Two-electron density-matrix bounds for 1,2,3-trioxolane (C₂H₄O₃), (10e, 10o)

The model geometry is Cs, with these bond lengths in Å: C1–C2 1.56; C1–O3, C2–O1 1.41; O1–O2, O2–O3 1.41; C1–H1, C2–H4 1.10; C1–H2, C2–H3 1.09. Angles: O3–C1–C2 103°, O2–O3–C1 105°, H1–C1–C2 111°, H2–C1–C2 114°. Dihedrals: H1–C1–C2–O1 −119°, H2–C1–C2–O1 115°, O3–C1–C2–O1 0°, O2–O3–C1–C2 about −27°. H is the Coulomb Hamiltonian of 10 electrons in the 10 natural orbitals of a ¹A′ CASSCF/def2-SVP solution, with 15 inner orbitals (9 a′, 6 a″) kept full. This finite model is defined by its integrals in double precision, and its lower bounds say nothing about the continuum.

Orbitals (Cs labels; main atomic weights):
1 (a′): σ(C–C, C–O, C–H); C 2s 35%, C 2p 29%, H2/H3 1s 23%
2 (a″): σ(C1–H2, C2–H3); H2/H3 1s 37%, C 2p 31%, C 2s 18%
3 (a′): σ(C–C, C–H); C 2p 62%, H2/H3 1s 18%
4 (a″): σ(C–O); O1/O3 2p 52%, C 2p 32%
5 (a′): σ(C–C, C–O); C 2p 62%, O1/O3 2p 34%
6 (a′): σ*(C–O); C 2p 42%, O1/O3 2p 27%
7 (a″): σ*(C1–C2); C 2s 46%, C 2p 34%
8 (a″): σ*(C–C, C–O); C 2p 75%, O1/O3 2p 11%
9 (a′): σ*(C1–H2, C2–H3); H2/H3 1s 54%, C 2p 25%
10 (a″): σ*(C1–H2, C2–H3); H2/H3 1s 48%, C 2p 42%

The determinant Φ with occupations |2222200000⟩ lies at −302.1843 hartree. E is H's lowest singlet eigenvalue, in millihartree (mEh) from there, and −E will be called the correlation energy. How closely does each positivity condition bound E, and what does it forbid?

Energy bounds are rounded outwards (lower ones down, upper ones up). The gaps and percentages that follow come from the printed numbers, and are rounded down where marked ≥.

⟨H⟩ is linear in the one- and two-electron density matrices (the moments), so its minimum under conditions that every state obeys is a lower bound, here certified in interval arithmetic. The minimizing moments are called the optimum. With annihilators a, occupations n = a†a and their total N, ⟨B†B⟩ ≥ 0 for any linear combination B of monomials aa (D), a†a† (Q) or a†a (G). For aaa (T1) or a†aa (T2), the three-electron terms cancel in ⟨B†B + BB†⟩ ≥ 0. The moments are spin-invariant, and obey the sum rules ⟨X(N − 10)⟩ = ⟨XS_z⟩ = 0 for X = 1 or a†a. So the 10 electrons form 15 singlet and 30 triplet pairs, as do the 10 holes. The 1,355 distinct moments fill blocks of these sizes.
operators | A′ | A″
D, Q, spin 0 | 30 | 25
D, Q, spin 1 | 20 | 25
G, spin 0 | 50 | 50
G, spin 1 | 50 | 50
T1, spin 1/2 | 165 | 165
T1, spin 3/2 | 60 | 60
T2, spin 1/2 | 500 | 500
T2, spin 3/2 | 225 | 225

H couples Φ by V = 115 mEh to a function with occupations |2221110100⟩ that lies Δ = 2179 above it, so those two alone reach about Δ/2 − √(V² + Δ²/4) = −6.1. Full CI (9,752 ¹A′ functions) gives a state Ψ with the leading weights |2222200000⟩ 0.948, |2221110100⟩ 0.0035, |2112200011⟩ 0.0029, |1122200011⟩ 0.0025, |2222000200⟩ 0.0023, |2220220000⟩ 0.0022 and occupations 1.984, 1.981, 1.979, 1.976, 1.975, 0.025, 0.023, 0.020, 0.019, 0.019. Ψ proves E ≤ −107.2187 and is numerically exact, so a lower bound's gap to that is its own slack. Among cheaper upper bounds, CISD (182 functions) gives −102.6, CISDT (1,030 functions) gives −103.0 and CISDTQ (3,328 functions) gives −107.130.

In the ladder, Pauli caps each spin orbital at one electron. An eigenvalue is the least value of a condition's mean square over B with coefficients of norm 1, and the last column has those below −10⁻⁵ of the next two conditions, at each optimum.
conditions | E ≥ | gap | gap over −E | seconds | eigenvalues
D | −6784 | 6676.7813 | 6227% | 1.0 | Q −3.6, G −18
D+Pauli | −5293 | 5185.7813 | 4837% | 1.0 | Q −1.0, G −6.9
DQ | −1865 | 1757.7813 | 1639% | 1.2 | G −4.0, T1 −0.50
DG | −120.97 | 13.7513 | 13% | 1.8 | Q −0.026, T1 −0.022
DQG | −117.70 | 10.4813 | 9.8% | 2.0 | T1 −0.0049, T2 −0.0070
DQG+T1 | −109.62 | 2.4013 | 2.2% | 5.2 | T2 −0.0019
DQG+T2 | −107.3979 | 0.1792 | 0.17% | 49 | –
DQG+T1+T2 | −107.3979 | 0.1792 | 0.17% | 53 | –

D alone lets orbital 2 [σ(C1–H2, C2–H3)] hold 3.73 electrons, and Pauli closes 22% of the D gap.

The D+Pauli optimum violates Q, for example on orbital 4 [σ(C–O)]. For B = a†₄↑a†₄↓, B†B = (1−n₄↑)(1−n₄↓) = 1 − n₄↑ − n₄↓ + n₄↑n₄↓ has the mean 0.005 in Ψ, but −0.927 in that optimum. In all, Q closes 66% of the D+Pauli gap. Imposing this inequality alone gives E ≥ −5278, or 0.4% of the gain from Q.

The DQ optimum violates G, for example on orbitals 4 [σ(C–O)] and 5 [σ(C–C, C–O)]. Take B₁ = a†₄↑a₅↑ and B₂ = a†₅↓a₄↓.
rounded mean of | Ψ | DQ
B₁†B₁ = (1−n₄↑)n₅↑ = n₅↑ − n₄↑n₅↑ | 0.012 | −0.292
B₂†B₂ = n₄↓(1−n₅↓) = n₄↓ − n₄↓n₅↓ | 0.013 | −0.292
B₁†B₂ = a†₅↑a₄↑a†₅↓a₄↓ = a†₅↑a†₅↓a₄↓a₄↑ | 0.003 | −0.864
The last column's −0.292 for B₁ is already impossible, and the cross term makes it worse. For B = B₁ + B₂, ⟨B†B⟩ = −0.292 − 0.292 − 2×0.864 = −2.312, against 0.031 in Ψ. In all, G closes 99.4% of the DQ gap. Imposing this 2×2 block alone gains next to nothing. All of G on these 2 orbitals gives E ≥ −1863, or 0.1% of the gain from G.

The DG optimum violates Q, for example on orbitals 4 [σ(C–O)], 5 [σ(C–C, C–O)] and 6 [σ*(C–O)]. Take B₁ = a†₆↑a†₆↓, B₂ = a†₅↑a†₅↓ and B₃ = a†₄↑a†₄↓.
rounded mean of | Ψ | DG
B₁†B₁ = (1−n₆↑)(1−n₆↓) = 1 − n₆↑ − n₆↓ + n₆↑n₆↓ | 0.982 | 0.982
B₂†B₂ = (1−n₅↑)(1−n₅↓) = 1 − n₅↑ − n₅↓ + n₅↑n₅↓ | 0.005 | 0.005
B₃†B₃ = (1−n₄↑)(1−n₄↓) = 1 − n₄↑ − n₄↓ + n₄↑n₄↓ | 0.005 | 0.004
B₁†B₂ = a₆↓a₆↑a†₅↑a†₅↓ = a†₅↑a†₅↓a₆↓a₆↑ | −0.040 | −0.061
B₁†B₃ = a₆↓a₆↑a†₄↑a†₄↓ = a†₄↑a†₄↓a₆↓a₆↑ | −0.048 | −0.056
B₂†B₃ = a₅↓a₅↑a†₄↑a†₄↓ = a†₄↑a†₄↓a₅↓a₅↑ | 0.003 | −0.003
For B = B₁ + 6B₂ + 6B₃, the last column gives ⟨B†B⟩ = 0.982 + 36×0.005 + 36×0.004 − 12×0.061 − 12×0.056 − 72×0.003 = −0.314, against 0.502 in Ψ. In all, Q closes 24% of the DG gap. Imposing this 3×3 block alone gains next to nothing. All of Q on these 3 orbitals gains next to nothing.

The DQG optimum violates T1, for example on orbitals 4 [σ(C–O)], 5 [σ(C–C, C–O)], 6 [σ*(C–O)], 7 [σ*(C1–C2)] and 8 [σ*(C–C, C–O)]. Take B₁ = a₈↓a₈↑a₄↑, B₂ = a₇↑a₆↓a₅↑ and B₃ = a₈↑a₆↓a₅↑, with {B₁†, B₂} = 0 (braces are anticommutators).
rounded mean of | Ψ | DQG
{B₁†, B₁} = n₄↑n₈↑n₈↓ + (1−n₄↑)(1−n₈↑)(1−n₈↓) = 1 − n₄↑ − n₈↑ − n₈↓ + n₄↑n₈↑ + n₄↑n₈↓ + n₈↑n₈↓ | 0.0109 | 0.0120
{B₂†, B₂} = n₅↑n₆↓n₇↑ + (1−n₅↑)(1−n₆↓)(1−n₇↑) | 0.0091 | 0.0082
{B₃†, B₃} = n₅↑n₆↓n₈↑ + (1−n₅↑)(1−n₆↓)(1−n₈↑) | 0.0056 | 0.0022
{B₁†, B₃} = −[n₈↑ + (1−n₈↑)]a†₄↑a†₈↓a₆↓a₅↑ = −a†₄↑a†₈↓a₆↓a₅↑ | −0.0034 | −0.0046
{B₂†, B₃} = [n₅↑n₆↓ − (1−n₅↑)(1−n₆↓)]a†₇↑a₈↑ = −(1 − n₅↑ − n₆↓)a†₇↑a₈↑ | −0.0037 | −0.0037
For B = B₁ + B₂ + 2B₃, the last column gives ⟨B†B + BB†⟩ = 0.0120 + 0.0082 + 4×0.0022 − 4×0.0046 − 4×0.0037 = −0.0042, against 0.0140 in Ψ. In all, T1 closes 77% of the DQG gap. Imposing this 3×3 block alone gains next to nothing. All of T1 on these 5 orbitals gives E ≥ −117.63, or 0.9% of the gain from T1.

The DQG optimum violates T2, for example on orbitals 5 [σ(C–C, C–O)], 6 [σ*(C–O)], 7 [σ*(C1–C2)] and 8 [σ*(C–C, C–O)]. Take B₁ = a†₈↓a₇↑a₅↑, B₂ = a†₆↓a₆↑a₅↑ and B₃ = a†₇↓a₈↑a₅↑.
rounded mean of | Ψ | DQG
{B₁†, B₁} = n₅↑n₇↑(1−n₈↓) + (1−n₅↑)(1−n₇↑)n₈↓ = n₈↓ + n₅↑n₇↑ − n₅↑n₈↓ − n₇↑n₈↓ | 0.0107 | 0.0115
{B₂†, B₂} = n₅↑n₆↑(1−n₆↓) + (1−n₅↑)(1−n₆↑)n₆↓ | 0.0054 | 0.0037
{B₃†, B₃} = n₅↑(1−n₇↓)n₈↑ + (1−n₅↑)n₇↓(1−n₈↑) | 0.0045 | 0.0020
{B₁†, B₂} = [n₅↑ + (1−n₅↑)]a†₆↓a†₇↑a₈↓a₆↑ = a†₆↓a†₇↑a₈↓a₆↑ | 0.0023 | 0.0022
{B₁†, B₃} = −[n₅↑ + (1−n₅↑)]a†₇↑a†₇↓a₈↓a₈↑ = −a†₇↑a†₇↓a₈↓a₈↑ | −0.0030 | −0.0027
{B₂†, B₃} = [n₅↑ + (1−n₅↑)]a†₆↑a†₇↓a₈↑a₆↓ = a†₆↑a†₇↓a₈↑a₆↓ | 0.0023 | 0.0022
For B = B₁ − 2B₂ + 3B₃, the last column gives ⟨B†B + BB†⟩ = 0.0115 + 4×0.0037 + 9×0.0020 − 4×0.0022 − 6×0.0027 − 12×0.0022 = −0.0071, against 0.0180 in Ψ. In all, T2 closes 98% of the DQG gap. Imposing this 3×3 block alone gains next to nothing. All of T2 on these 4 orbitals gives E ≥ −117.67, or 0.3% of the gain from T2.

T2 closes 93% of the DQG+T1 gap. Its eigenvalue −0.0019 at that optimum belongs to B = 0.26 a†₈↓a₆↓a₆↑ − 0.22 a†₇↓a₆↓a₆↑ − 0.20 a†₅↑a₆↑a₄↑ − 0.17 a†₆↓a₇↓a₆↑ − 0.16 a†₄↓a₆↑a₅↓ + …

The optima's moments, here and above, are uncertified. In this selection, n with no arrow counts both spins, and S is an orbital's spin.
rounded mean of | Ψ | DQG+T1+T2 | DQG+T1 | DQG | DQ
n₁ | 1.984 | 1.983 | 1.983 | 1.980 | 1.000
n₂ | 1.981 | 1.981 | 1.980 | 1.977 | 1.000
n₃ | 1.979 | 1.978 | 1.978 | 1.976 | 1.000
n₄ | 1.976 | 1.976 | 1.975 | 1.975 | 1.000
n₅ | 1.975 | 1.974 | 1.973 | 1.973 | 1.000
n₆ | 0.025 | 0.025 | 0.026 | 0.027 | 1.000
n₇ | 0.023 | 0.023 | 0.024 | 0.023 | 1.000
n₈ | 0.020 | 0.021 | 0.021 | 0.025 | 1.000
n₉ | 0.019 | 0.020 | 0.021 | 0.022 | 1.000
n₁₀ | 0.019 | 0.019 | 0.019 | 0.021 | 1.000
a†₈↑a†₈↓a₅↓a₅↑ | −0.048 | −0.049 | −0.049 | −0.059 | 0.109
a†₆↑a†₆↓a₄↓a₄↑ | −0.048 | −0.048 | −0.051 | −0.060 | 0.119
a†₆↑a†₆↓a₅↓a₅↑ | −0.040 | −0.040 | −0.043 | −0.051 | −0.173
S₉·S₁₀ | −0.006 | −0.006 | −0.005 | −0.005 | 0.173
S₄·S₅ | −0.004 | −0.004 | −0.004 | −0.004 | 0.579

So −107.3979 ≤ E ≤ −107.2187. CISD provably holds at least 102.6/117.70 ≥ 87.1% of the correlation energy by DQG, and 102.6/107.3979 ≥ 95.5% by DQG+T1+T2.